Relaxation rate of a kinetically constrained three-state chain

In equilibrium the sites of an infinite chain independently hold 0, 1 or 2, with probabilities 1/4, 1/2 and 1/4. Site i is redrawn at rate 1 in the surroundings 0·1, 0·2, 1·1, 1·2, 2·0 and at rate 2 in the surroundings 2·1 (the dot is site i), and is frozen otherwise. Bound the generator's gap Δ.

All bounds are rounded outwards (lower ones down, upper ones up). The percentage width comes from the printed bounds.

Minus the generator is H = Σhᵢ, where hᵢ = g(1 − average over site i), and the rate g depends on the context, which is written with a dot for that site. A site with 1 on its right is always mobile, so that string can spread to free any site, and only constants are invariant.

On 2 free sites (in parentheses) between fixed ones, the slowest blocks of H are
0(01,02,11,12,20,21,22)0 (and 1 more with this spectrum): [[3,0,−2,0,0,−1,0], [0,3,0,−2,0,0,−1], [−1,0,2,0,0,−1,0], [0,−1,0,2,0,0,−1], [0,0,0,0,3,−2,−1], [−1,0,−2,0,−1,5,−1], [0,−1,0,−2,−1,−2,6]]/4, characteristic polynomial x(x − 1)²(16x² − 32x + 13)(4x² − 8x + 1), eigenvalues 0, (2 − √3)/2, (4 − √3)/4, 1 (×2), (4 + √3)/4, …
2(00,01,10,11,20,21,22)0: [[3,0,−2,0,−1,0,0], [0,6,0,−4,0,−2,0], [−1,0,2,0,−1,0,0], [0,−2,0,4,0,−2,0], [−1,0,−2,0,6,−2,−1], [0,−2,0,−4,−1,8,−1], [0,0,0,0,−1,−2,3]]/4, characteristic polynomial x(x − 1)(x − 2)(32x⁴ − 160x³ + 246x² − 122x + 13), eigenvalues 0, 0.145, 0.669, 1, 1.65, …

Upper bounds. A test function Σₓe^(ikx)uₓ gives Δ ≤ f/S, its Dirichlet form over its variance, per site. Below, [w] is 1 where the string w occurs and 0 elsewhere. For u = [000] at k = 0, f sums probability × rate × |change|² over one direction of each move that contributes: 00(1→0)1 1/64 × 1/4 × 1; 00(1→0)2 1/128 × 1/4 × 1; 00(2→0)1 1/128 × 1/4 × 1; 00(2→0)2 1/256 × 1/4 × 1; 2(1→0)00 1/128 × 1/4 × 1; 2(2→0)00 1/256 × 1/4 × 1. S is the Fourier sum of the covariances at all distances. The best few distinct bounds from each length of string, with k the best multiple of π/2 or π/3 for each u:
u | mean | covariance at distance 0, 1, … | k | S | f | Δ ≤
[0] | 1/4 | 3/16 | 0 | 3/16 | 21/128 | 7/8
[00] | 1/16 | 15/256, 3/256 | 0 | 21/256 | 3/64 | 4/7
[10] | 1/8 | 7/64, −1/64 | π | 9/64 | 11/128 | 11/18
[000] | 1/64 | 63/4096, 15/4096, 3/4096 | 0 | 99/4096 | 3/256 | 16/33
[100] | 1/32 | 31/1024, −1/1024, −1/1024 | π/2 | 33/1024 | 11/512 | 2/3
Optimizing u on 1, 2, 3, 4, 5 sites (2, 6, 18, 54, 162 parameters, 0.1 s) gives Δ ≤ 7/8, 0.509, 0.363, 0.305, 0.273 at k = 0.

Lower bounds. Let εₘ be the least nonzero level of m consecutive terms with the worst fixed boundary. Terms more than 1 apart commute, so their products are ≥ 0, and ‖h‖ ≤ 2. Squaring the block and adding its translates, as Knabe did, then gives Δ ≥ (mεₘ − 2)/(m − 1), which no length below makes positive. More flexibly, a semidefinite program makes Σᵢⱼhᵢhⱼ/(m − |i − j|) − γΣhᵢ/m + Y⊗1 − 1⊗Y ≥ 0 on the block, where Y acts on the excited states of m − 1 terms, within each class of strings that they connect. Over all translates Y cancels and only distant products are missing, so H² ≥ γH and Δ ≥ γ.
m | largest matrix | εₘ ≥ | that boundary | unknowns in Y | γ | seconds
2 | 9 | 0.1339 | 0…0 | 18 | fails (≈ −0.29) | 0.03
3 | 27 | 0.0280 | 2…0 | 255 | fails (≈ −0.035) | 0.1
4 | 81 | 0.0221 | 2…0 | 2934 | 0.00959 | 9.7
5 | 243 | 0.0189 | 2…0 | – | not run | 0.3

What mattered at m = 4. Each version of that inequality is limited by a worst block state (uncertified), whose products at distance 0, 1, … add up to about the best γ, in units of its energy. With Y = 0 it has 8, 44, 42, 6% of its energy on successive terms, whereas Y forces equal shares.
version | % of its energy in the leading contexts | products by distance | γ
Y = 0 | 2·0: 82, 2·1: 16, 1·1: 1, the rest: 1 | 1.160, −1.502, 0.004, 0.0002 | none
no products beyond distance 1 | 2·0: 75, 1·2: 14, 0·2: 7, 1·1: 2, the rest: 2 | 1.011, −1.175 | none
full | 2·0: 78, 1·2: 11, 0·2: 5, 1·1: 3, the rest: 3 | 1.0081, −1.1264, 0.1132, 0.0146 | 0.00959

So 0.00959 ≤ Δ ≤ 0.273, a width of 96% of the upper bound.